Li₃Be¹²⁺ as a square: a lower bound from the local energy of a combination of Slater functions

An electron moves around these fixed nuclei, with positions (x, y, z) in bohr:
  1: charge 4 at (0.223, 0.223, 0)
  2: charge 3 at (−0.377, 0.223, 0)
  3: charge 3 at (−0.377, −0.377, 0)
  4: charge 3 at (0.223, −0.377, 0)
E is the ground-state energy. In atomic units, without the constant repulsion between the nuclei, H = −∇²/2 + V, where V is the sum over the nuclei of −(charge)/(distance from the nucleus). Write Δ for ∇².
A variational calculation with many Gaussians gives E ≈ −23.40 (computed). The task is to prove a lower bound without a basis set.

Terms that are alike share a coefficient, and are written as sums:
  Σ is over all the nuclei
  Σ_A is over nucleus 1
  Σ_B is over nuclei 2 and 4
  Σ_C is over nucleus 3
  Σ_K is over the pairs (1, 2) and (1, 4), 0.60 apart
  Σ_L is over the pairs (2, 3) and (4, 3), 0.60 apart
  Σ_M is over the pair (1, 3), 0.85 apart
  Σ_N is over the pair (2, 4), 0.85 apart
  Σ_T is over the triples (1, 2, 3) and (1, 4, 3)
  Σ_U is over the triple (1, 2, 4)
Inside a sum, a, b and d are the electron's distances from the first, second and third nucleus. So |∇a| = 1 and Δa = 2/a, and c = ∇a·∇b is the cosine of the angle between the directions to the two nuclei. Also r² = x² + y² + z².

For a positive function P, which may have cusps but no kink across a surface, the local energy of φ = P is
  W = Hφ/φ = V − ΔP/(2P).
For any state ψ, integration by parts gives ⟨ψ|H − W|ψ⟩ = ∫|∇ψ − ψ∇φ/φ|²/2 ≥ 0, so E ≥ inf W (Barta's inequality). If P is a linear combination of fixed functions, W ≥ a given bound is one linear constraint on the coefficients for each point, so the best bound comes from linear programs, and needs no integrals. Only a few constraints are active. Adding a multiple of f to P changes W at the rate ((V − W)f − Δf/2)/P. The sum of these rates, weighted by the active constraints' Lagrange multipliers, is the rate at which the best bound starts to change, so it gives the coefficient's sign. The exception is an f that outgrows P far away, as a negative coefficient would then make P negative. Limits are for ε → 0⁺. Where W diverges, the constraint is that its leading coefficient is not negative, and the rates are those of that coefficient. The rates use the printed coefficients. Multipliers and optimized values are only computed. The multipliers add up to 1, apart from those where W diverges, and negligible ones are left out. “Proved” means that P > 0 and W ≥ the bound were verified for all configurations by interval arithmetic on boxes, with 1/r as a coordinate far away, and with each pole bounded through its coefficient. Proved bounds are rounded down, and the gaps and their percentages come from the bounds and E as printed.

Far away, W tends to −k²/2 if P falls off as exp(−kr), so the bound can only approach E if k ≤ √(−2E) ≈ 6.84. Start with equal orbitals on all the nuclei, P = Σ(exp(−6.2a)). At a nucleus, W has a pole with coefficient 6.2/P minus the charge. For one nucleus of each kind:
  nucleus 1: P ≈ 1.054, coefficient 1.882
  nucleus 2: P ≈ 1.054, coefficient 2.882
  nucleus 3: P ≈ 1.054, coefficient 2.882
No pole is negative, and E ≥ −35.4 is proved, which leaves a gap of 12 to the computed E. W is lowest at (−0.05, −0.05, 0), 0.39 from nucleus 1, which is constraint (1).

Each new term comes from a scan of simple ones, with exponents and constants sized from the variational calculation. Every candidate in turn is added, with all the coefficients roughly optimized, and is set aside if that fails or makes them very large. One of the rest is picked by how close its bound comes to the computed E, with a penalty for a long formula. The other candidates shown are sampled afterwards, favouring those that gain, but leaving out any that beat it or nearly tie. Pairs of the candidates shown are tried too, though some may be skipped. A pair is kept only if it looks clearly better than those tried that include the term picked and have no tiny coefficient. The search also tries dropping a term that it added earlier. These tries are reported only when they are adopted.

Round 1. About 120 candidates are tried for a term βf, including these:
  f = Σ_N((a − b)² exp(−3.1a − 3.1b)), Δf = Σ_N((4(a − b)/a − 6.2(a − b)²/a − 4(a − b)/b − 6.2(a − b)²/b + 4(1 − c) + 19.22(1 + c)(a − b)²) exp(−3.1a − 3.1b)).
  f = Σ_L(b exp(−6.2a)), Δf = Σ_L((2/b − 12.4b/a + 38.44b − 12.4c) exp(−6.2a)). It outgrows P far away, so β ≥ 0.
  f = Σ_M(exp(−5a − 5b)), Δf = Σ_M((−10/a − 10/b + 50 + 50c) exp(−5a − 5b)).
  f = Σ_T(exp(−2.1a − 2.1b − 2.1d)).
With all the coefficients optimized again:
  f | rate at (1) | best β | bound
  Σ_N((a − b)² exp(−3.1a − 3.1b)) | −0.97 | −5.6 | −31.9
  Σ_L(b exp(−6.2a)) | −0.84 | no gain (meaning under about 1% of what is left to gain)
  Σ_M(exp(−5a − 5b)) | 1.4 | 10 | −30.5
  Σ_T(exp(−2.1a − 2.1b − 2.1d)) | 8.1 | 5.8 | −26.7
Keep Σ_T(exp(−2.1a − 2.1b − 2.1d)), so that P = Σ(exp(−6.2a)) + β Σ_T(exp(−2.1a − 2.1b − 2.1d)).
With β = 6, E ≥ −26.8 is proved, which leaves a gap of 3.4.
At the optimum, the active constraint is:
  (1) (0.42, 0.06, 0), 0.26 from nucleus 1: multiplier 1

Round 2. About 120 candidates are tried for a term γf, including these:
  f = Σ_K((a + b) exp(−3.1a − 3.1b)), Δf = Σ_K((2/a − 6.2(a + b)/a + 2/b − 6.2(a + b)/b − 12.4(1 + c) + 19.22(1 + c)(a + b)) exp(−3.1a − 3.1b)). It outgrows P far away, so γ ≥ 0.
  f = Σ_K(exp(−3.1a − 6.2b)), Δf = Σ_K((−6.2/a − 12.4/b + 9.61(5 + 4c)) exp(−3.1a − 6.2b)).
  f = Σ_K(exp(−6.2b)/(1 + a)), Δf = Σ_K((−12.4/(b(1 + a)) + 38.44/(1 + a) − 2/(a(1 + a)²) + 12.4c/(1 + a)² + 2/(1 + a)³) exp(−6.2b)).
  f = Σ_M(b exp(−6.2a)), Δf = Σ_M((2/b − 12.4b/a + 38.44b − 12.4c) exp(−6.2a)). It outgrows P far away, so γ ≥ 0.
  f = Σ_T(abd exp(−2.1a − 2.1b − 2.1d)).
  f = Σ_K(exp(−4.96a − 1.24b)), Δf = Σ_K((−9.92/a − 2.48/b + 1.5376(17 + 8c)) exp(−4.96a − 1.24b)).
  f = Σ_C(a² exp(−6.2a)), Δf = Σ_C((6 − 37.2a + 38.44a²) exp(−6.2a)). It outgrows P far away, so γ ≥ 0.
With all the coefficients optimized again:
  f | rate at (1) | best γ | bound
  Σ_K((a + b) exp(−3.1a − 3.1b)) | 1.1 | 0.83 | −26.3
  Σ_K(exp(−3.1a − 6.2b)) | 0.043 | no gain
  Σ_K(exp(−6.2b)/(1 + a)) | −0.49 | −1.0 | −26.2
  Σ_M(b exp(−6.2a)) | 1.4 | 1.3 | −26.1
  Σ_T(abd exp(−2.1a − 2.1b − 2.1d)) | 0.0098 | no gain
  Σ_K(exp(−4.96a − 1.24b)) | 2.4 | 2.7 | −25.1
  Σ_C(a² exp(−6.2a)) | −0.024 | no gain
Keep Σ_K(exp(−4.96a − 1.24b)), so that P = Σ(exp(−6.2a)) + β Σ_T(exp(−2.1a − 2.1b − 2.1d)) + γ Σ_K(exp(−4.96a − 1.24b)).
With γ = 3 and β = 13, E ≥ −25.09 is proved, which leaves a gap of 1.7.
At the optimum, the active constraints are:
  (1) (−0.23, 0.52, 0), 0.33 from nucleus 2: multiplier 0.83
  (2) (0.32, 0.32, 0.3), 0.33 from nucleus 1: multiplier 0.17

Round 3. So far k = 6.2. Try other values in P = Σ(exp(−ka)) + β Σ_T(exp(−ka/3 − kb/3 − kd/3)) + γ Σ_K(exp(−0.8ka − 0.2kb)), with k/3 rounded up to two digits, optimizing the coefficients for each:
  k = 4.9: −27.69
  k = 5.4: −24.88
  k = 5.9: −24.47
  k = 6.2: −25.07
  k = 6.4: −25.87
  k = 6.8: −27.36
Keep k = 5.9, so that P = Σ(exp(−5.9a)) + β Σ_T(exp(−2a − 2b − 2d)) + γ Σ_K(exp(−4.72a − 1.18b)).
With γ = 2 and β = 9, E ≥ −24.49 is proved, which leaves a gap of 1.1.
At the optimum, the active constraints are:
  (1) (0.42, −0.2, 0), 0.26 from nucleus 4: multiplier 0.85
  (2) (0.31, 0.31, 0.17), 0.21 from nucleus 1: multiplier 0.15

Round 4. About 120 candidates are tried for a term δf, including these:
  f = Σ_U(abd exp(−2a − 2b − 2d)).
  f = Σ_B(exp(−5.9a)/(0.3 + a)), Δf = Σ_B((−11.8/(a(0.3 + a)) + 34.81/(0.3 + a) − 2/(a(0.3 + a)²) + 11.8/(0.3 + a)² + 2/(0.3 + a)³) exp(−5.9a)).
  f = Σ_N(b² exp(−5.9a) + a² exp(−5.9b)), Δf = Σ_N((6 − 11.8b²/a + 34.81b² − 23.6bc) exp(−5.9a) + (6 − 11.8a²/b + 34.81a² − 23.6ac) exp(−5.9b)). It outgrows P far away, so δ ≥ 0.
  f = Σ_B(a³ exp(−5.9a)), Δf = Σ_B((12a − 47.2a² + 34.81a³) exp(−5.9a)). It outgrows P far away, so δ ≥ 0.
  f = Σ_M(exp(−5a − 5b)).
  f = Σ_M((a + b)² exp(−2.95a − 2.95b)), Δf = Σ_M((4(a + b)/a − 5.9(a + b)²/a + 4(a + b)/b − 5.9(a + b)²/b + 4(1 + c) − 23.6(1 + c)(a + b) + 17.405(1 + c)(a + b)²) exp(−2.95a − 2.95b)). It outgrows P far away, so δ ≥ 0.
With all the coefficients optimized again:
  f | rates at (1), (2) | weighted sum | best δ | bound
  Σ_U(abd exp(−2a − 2b − 2d)) | 0.0014, −0.019 | −0.0017 | no gain
  Σ_B(exp(−5.9a)/(0.3 + a)) | −1.6, −0.45 | −1.4 | −0.056 | −24.39
  Σ_N(b² exp(−5.9a) + a² exp(−5.9b)) | 0.52, −0.18 | 0.42 | 0.25 | −24.43
  Σ_B(a³ exp(−5.9a)) | −0.064, −0.018 | −0.057 | no gain
  Σ_M(exp(−5a − 5b)) | −0.025, −0.037 | −0.027 | −15 | −24.13
  Σ_M((a + b)² exp(−2.95a − 2.95b)) | 0.050, 0.027 | 0.047 | 0.92 | −24.45
Keep Σ_M(exp(−5a − 5b)), so that P = Σ(exp(−5.9a)) + β Σ_T(exp(−2a − 2b − 2d)) + γ Σ_K(exp(−4.72a − 1.18b)) + δ Σ_M(exp(−5a − 5b)).
With δ = −15, γ = 2.2 and β = 10.8, E ≥ −24.14 is proved, which leaves a gap of 0.74.
At the optimum, the active constraints are:
  (1) (0.43, −0.24, 0), 0.25 from nucleus 4: multiplier 0.7
  (2) (0.07, 0.07, 0), 0.22 from nucleus 1: multiplier 0.19
  (3) (0.3, 0.3, 0.17), 0.20 from nucleus 1: multiplier 0.11

Round 5. About 120 candidates are tried for a term ηf, including these:
  f = Σ_N(exp(−5a − 5b)), Δf = Σ_N((−10/a − 10/b + 50 + 50c) exp(−5a − 5b)).
  f = Σ_A(exp(−5.9a)/(1 + a)), Δf = Σ_A((−11.8/(a(1 + a)) + 34.81/(1 + a) − 2/(a(1 + a)²) + 11.8/(1 + a)² + 2/(1 + a)³) exp(−5.9a)).
  f = Σ_L((a − b) exp(−5.9a)), Δf = Σ_L((2/a − 11.8(a − b)/a − 2/b + 11.8(c − 1) + 34.81(a − b)) exp(−5.9a)).
  f = Σ_L(b² exp(−5.9a)), Δf = Σ_L((6 − 11.8b²/a + 34.81b² − 23.6bc) exp(−5.9a)). It outgrows P far away, so η ≥ 0.
  f = Σ_K(ab exp(−5a − 5b)), Δf = Σ_K((2a/b + 2b/a − 10a(2 + c) − 10b(2 + c) + 2c + 50ab(1 + c)) exp(−5a − 5b)).
  f = Σ_K((a + b)² exp(−2.95a − 2.95b)), Δf = Σ_K((4(a + b)/a − 5.9(a + b)²/a + 4(a + b)/b − 5.9(a + b)²/b + 4(1 + c) − 23.6(1 + c)(a + b) + 17.405(1 + c)(a + b)²) exp(−2.95a − 2.95b)). It outgrows P far away, so η ≥ 0.
  f = Σ_K(exp(−2.95a − 2.95b)), Δf = Σ_K((−5.9/a − 5.9/b + 17.405(1 + c)) exp(−2.95a − 2.95b)).
With all the coefficients optimized again:
  f | rates at (1), (2), (3) | weighted sum | best η | bound
  Σ_N(exp(−5a − 5b)) | −0.035, −0.0010, −0.014 | −0.026 | −4.4 | −24.07
  Σ_A(exp(−5.9a)/(1 + a)) | −0.36, −0.32, 0.50 | −0.26 | −0.29 | −24.09
  Σ_L((a − b) exp(−5.9a)) | −0.94, 0.25, 0.11 | −0.60 | −0.46 | −24.02
  Σ_L(b² exp(−5.9a)) | 1.8, −0.30, −0.19 | 1.2 | 0.33 | −23.95
  Σ_K(ab exp(−5a − 5b)) | 0.030, 0.013, 0.0096 | 0.025 | 16 | −23.85
  Σ_K((a + b)² exp(−2.95a − 2.95b)) | 0.093, −0.43, 0.034 | −0.013 | no gain
  Σ_K(exp(−2.95a − 2.95b)) | 0.64, 0.32, −0.23 | 0.48 | 0.63 | −23.96
Keep Σ_K(ab exp(−5a − 5b)), so that P = Σ(exp(−5.9a)) + β Σ_T(exp(−2a − 2b − 2d)) + γ Σ_K(exp(−4.72a − 1.18b)) + δ Σ_M(exp(−5a − 5b)) + η Σ_K(ab exp(−5a − 5b)).
With η = 16, δ = −9, γ = 1.92 and β = 8.2, E ≥ −23.86 is proved, which leaves a gap of 0.46.
At the optimum, the active constraints are:
  (1) (0.21, 0.21, 0.31), 0.31 from nucleus 1: multiplier 0.51
  (2) (0.28, −0.24, 0), 0.15 from nucleus 4: multiplier 0.28
  (3) (−0.23, −0.23, 0), 0.21 from nucleus 3: multiplier 0.11
  (4) (0.14, 0.14, 0), 0.12 from nucleus 1: multiplier 0.05
  (5) (−0.11, −0.66, 0), 0.39 from nucleus 3: multiplier 0.05

Round 6. About 120 candidates are tried for a term ζf, including these:
  f = exp(−10√(0.3 + r²)), Δf = (100r²/(0.3 + r²) + 10r²/((0.3 + r²)√(0.3 + r²)) − 30/√(0.3 + r²)) exp(−10√(0.3 + r²)).
  f = Σ_K(exp(−2.95a − 5.9b)), Δf = Σ_K((−5.9/a − 11.8/b + 8.7025(5 + 4c)) exp(−2.95a − 5.9b)).
  f = Σ_B(a² exp(−20a)), Δf = Σ_B((6 − 120a + 400a²) exp(−20a)).
  f = Σ_K(ab exp(−2.95a − 2.95b)), Δf = Σ_K((2a/b + 2b/a − 5.9a(2 + c) − 5.9b(2 + c) + 2c + 17.405ab(1 + c)) exp(−2.95a − 2.95b)). It outgrows P far away, so ζ ≥ 0.
  f = Σ_L(ab exp(−5a − 5b)), Δf = Σ_L((2a/b + 2b/a − 10a(2 + c) − 10b(2 + c) + 2c + 50ab(1 + c)) exp(−5a − 5b)).
With all the coefficients optimized again:
  f | rates at (1), (2), (3), (4), (5) | weighted sum | best ζ | bound
  exp(−10√(0.3 + r²)) | −0.0015, −0.0071, −0.0010, −0.0072, −0.0047 | −0.0035 | −2.3 | −23.84
  Σ_K(exp(−2.95a − 5.9b)) | −0.19, 1.7, −0.25, −0.022, −0.18 | 0.34 | 0.20 | −23.82
  Σ_B(a² exp(−20a)) | −0.00017, 0.039, −0.0020, −0.00068, −0.0044 | 0.010 | 7.3 | −23.80
  Σ_K(ab exp(−2.95a − 2.95b)) | 0.12, −0.21, −0.055, −0.35, 0.075 | −0.017 | no gain
  Σ_L(ab exp(−5a − 5b)) | −0.0067, −0.0050, 0.030, −0.016, 0.069 | 0.0011 | no gain
Keep Σ_B(a² exp(−20a)), so that P = Σ(exp(−5.9a)) + β Σ_T(exp(−2a − 2b − 2d)) + γ Σ_K(exp(−4.72a − 1.18b)) + δ Σ_M(exp(−5a − 5b)) + η Σ_K(ab exp(−5a − 5b)) + ζ Σ_B(a² exp(−20a)).
With ζ = 7, η = 17, δ = −10.5, γ = 2.3 and β = 9.42, E ≥ −23.82 is proved, which leaves a gap of 0.42.
At the optimum, the active constraints are:
  (1) (0.28, 0.28, 0.23), 0.24 from nucleus 1: multiplier 0.392
  (2) (−0.67, −0.12, 0), 0.39 from nucleus 3: multiplier 0.33
  (3) (−0.25, −0.25, 0), 0.18 from nucleus 3: multiplier 0.15
  (4) (−0.24, 0.33, 0), 0.17 from nucleus 2: multiplier 0.1
  (5) (0.32, 0.32, 0), 0.14 from nucleus 1: multiplier 0.02
  (6) (−0.32, 0.23, 0), 0.057 from nucleus 2: multiplier 0.008

Round 7. About 120 candidates are tried for a term κf, including these:
  f = exp(−10√(0.3 + r²)).
  f = Σ_L(exp(−1.18a − 4.72b)), Δf = Σ_L((−2.36/a − 9.44/b + 1.3924(17 + 8c)) exp(−1.18a − 4.72b)).
  f = Σ_U(exp(−2a − 2b − 2d)).
  f = Σ_U((a + b + d) exp(−2a − 2b − 2d)).
  f = Σ_K(exp(−5a − 5b)), Δf = Σ_K((−10/a − 10/b + 50 + 50c) exp(−5a − 5b)).
  f = Σ_L((b − a) exp(−5.9b)), Δf = Σ_L((−2/a + 2/b − 11.8(b − a)/b + 11.8(c − 1) + 34.81(b − a)) exp(−5.9b)).
  f = Σ_A(a² exp(−5.9a)), Δf = Σ_A((6 − 35.4a + 34.81a²) exp(−5.9a)). It outgrows P far away, so κ ≥ 0.
With all the coefficients optimized again:
  f | rates at (1), (2), (3), (4), (5), (6) | weighted sum | best κ | bound
  exp(−10√(0.3 + r²)) | −0.0040, −0.0042, −0.0042, −0.0057, −0.0077, −0.024 | −0.0045 | −5.4 | −23.78
  Σ_L(exp(−1.18a − 4.72b)) | −0.098, 0.70, 2.3, −0.36, −0.11, −1.3 | 0.49 | 0.12 | −23.78
  Σ_U(exp(−2a − 2b − 2d)) | −0.051, −0.061, −0.17, 0.059, −0.23, −0.17 | −0.066 | −0.50 | −23.78
  Σ_U((a + b + d) exp(−2a − 2b − 2d)) | 0.040, 0.025, −0.22, 0.011, −0.28, −0.76 | −0.020 | no gain
  Σ_K(exp(−5a − 5b)) | −0.20, −0.050, −0.11, 0.48, −0.27, 1.2 | −0.059 | no gain
  Σ_L((b − a) exp(−5.9b)) | −0.012, 0.87, 1.6, −0.0059, −0.019, 0.050 | 0.52 | 0.22 | −23.74
  Σ_A(a² exp(−5.9a)) | 0.0038, −0.00081, −0.043, −0.027, −0.27, −0.23 | −0.015 | no gain
Keep Σ_L((b − a) exp(−5.9b)), so that P = Σ(exp(−5.9a)) + β Σ_T(exp(−2a − 2b − 2d)) + γ Σ_K(exp(−4.72a − 1.18b)) + δ Σ_M(exp(−5a − 5b)) + η Σ_K(ab exp(−5a − 5b)) + ζ Σ_B(a² exp(−20a)) + κ Σ_L((b − a) exp(−5.9b)).
With κ = 0.2, ζ = 9, η = 20, δ = −9.6, γ = 2.2 and β = 8.39, E ≥ −23.75 is proved, which leaves a gap of 0.35.

In all, P = Σ(exp(−5.9a)) + 8.39 Σ_T(exp(−2a − 2b − 2d)) + 2.2 Σ_K(exp(−4.72a − 1.18b)) − 9.6 Σ_M(exp(−5a − 5b)) + 20 Σ_K(ab exp(−5a − 5b)) + 9 Σ_B(a² exp(−20a)) + 0.2 Σ_L((b − a) exp(−5.9b))
gives E ≥ −23.75. The gap is 1.5% of the binding energy, −E.